Spectral gap of a quantum tree with twelve vertices and eleven wires

The wires are AB, BC, BE, CK, EF, FH, FI, GL of length 1; CD, EG, GJ of length 2. The Hamiltonian is −d²/dx², with ψ continuous and outgoing slopes that add up to zero at each vertex, so λ₁ = 0. Bound the gap λ₂. Does an extra wire raise it or lower it?

Bounds are rounded outwards (lower ones down, upper ones up). Percentages and ratios come from the printed bounds.

Cutting any wire disconnects the graph, so rearrangement compares it only with an interval of the same length 14 (Nicaise): λ₂ ≥ π²/196 ≥ 0.0503.

From above, take ψ linear on each wire, with A = −5, B = −5, C = −9, D = −11, E = 0, F = 0, G = 9, H = 0, I = 0, J = 12, K = −9, L = 10.

wire | ℓ | ∫ψ′² | ∫ψ | ∫ψ²
AB | 1 | 0 | −5 | 25
BC | 1 | 16 | −7 | 151/3
BE | 1 | 25 | −5/2 | 25/3
CD | 2 | 2 | −20 | 602/3
CK | 1 | 0 | −9 | 81
EF | 1 | 0 | 0 | 0
EG | 2 | 81/2 | 9 | 54
FH | 1 | 0 | 0 | 0
FI | 1 | 0 | 0 | 0
GJ | 2 | 9/2 | 21 | 222
GL | 1 | 1 | 19/2 | 271/3
all | 14 | 89 | −4 | 2195/3

With its mean removed, λ₂ ≤ 89/(2195/3 − (−4)²/14) = 1869/15341 ≤ 0.1219.

On all such functions, ∫ψ′² − 0.12∫ψ² has the diagonal (0.96, 2.88, 2.34, 0.42, 2.34, 2.88, 1.8, 0.96, 0.96, 0.42, 0.96, 0.96) and the off-diagonals −1.02 for ℓ = 1 and −0.54 for ℓ = 2. Of its pivots 0.960, 1.80, 1.76, 0.254, 1.45, 2.16, 1.53, 0.457, −0.095, 0.407, 1.09, 0.0063, one is negative, so these functions' gap exceeds 0.12. The rest of a general ψ vanishes at the vertices, adds its energy without a cross term, and costs at least π²/4. By Cauchy–Schwarz, 1/λ₂ ≤ 1/0.12 + 4/π², so λ₂ ≥ 0.1144. Dividing the wires into equal elements, the same two arguments give:

length | nodes | lower | upper | width/upper | time
1 | 15 | 0.1171 | 0.1186 | 1.3% | 5 ms
1/2 | 29 | 0.11730 | 0.11766 | 0.31% | 2 ms
1/4 | 57 | 0.117353 | 0.117441 | 0.075% | 3 ms
1/8 | 113 | 0.117365 | 0.117387 | 0.019% | 9 ms

On a wire of length ℓ, a solution of energy k² is fixed by its end values, which allows an exact count. The number of levels below k² is Σ⌊kℓ/π⌋ plus the number of negative Gaussian pivots of the vertex matrix with diagonal Σ cot kℓ and off-diagonals −1/sin kℓ.

Here every kℓ is below π, so only the pivots count.

k | pivots, A to L | count
0.34259 | 2.80, 5.25, 5.14, 0.738, 4.23, 6.31, 4.46, 1.34, −0.264, 1.21, 3.26, 2.5×10⁻⁵ | 1
0.3426 | 2.80, 5.25, 5.14, 0.738, 4.23, 6.31, 4.46, 1.34, −0.265, 1.21, 3.26, −0.00013 | 2

The count alone gives 0.1173679 ≤ λ₂ ≤ 0.1173748, and its lower bound is 2.3 times the first one.

An extra wire adds both a connection and some length. The same count is repeated for four of the 66 pairs of vertices, starting where the trial ψ differs most.

added | ℓ | trial ψ at its vertices | new λ₂ ≥ | new λ₂ ≤ | change of midpoint
DJ | 1 | −11, 12 | 0.21501 | 0.21502 | +83%
DJ | 3 | −11, 12 | 0.17260 | 0.17261 | +47%
DJ | 8 | −11, 12 | 0.097188 | 0.097189 | −17%
IJ | 1 | 0, 12 | 0.12788 | 0.12789 | +9.0%
IJ | 3 | 0, 12 | 0.11123 | 0.11124 | −5.2%
IJ | 8 | 0, 12 | 0.077994 | 0.077995 | −34%
GI | 1 | 9, 0 | 0.12556 | 0.12557 | +7.0%
GI | 3 | 9, 0 | 0.11256 | 0.11257 | −4.1%
GI | 8 | 9, 0 | 0.087521 | 0.087522 | −25%
CD | 1 | −9, −11 | 0.10809 | 0.10810 | −7.9%
CD | 3 | −9, −11 | 0.088314 | 0.088316 | −25%
CD | 8 | −9, −11 | 0.059346 | 0.059348 | −49%

Among these, the largest rise is 83%, for DJ of length 1, and the largest fall is 49%, for CD of length 8.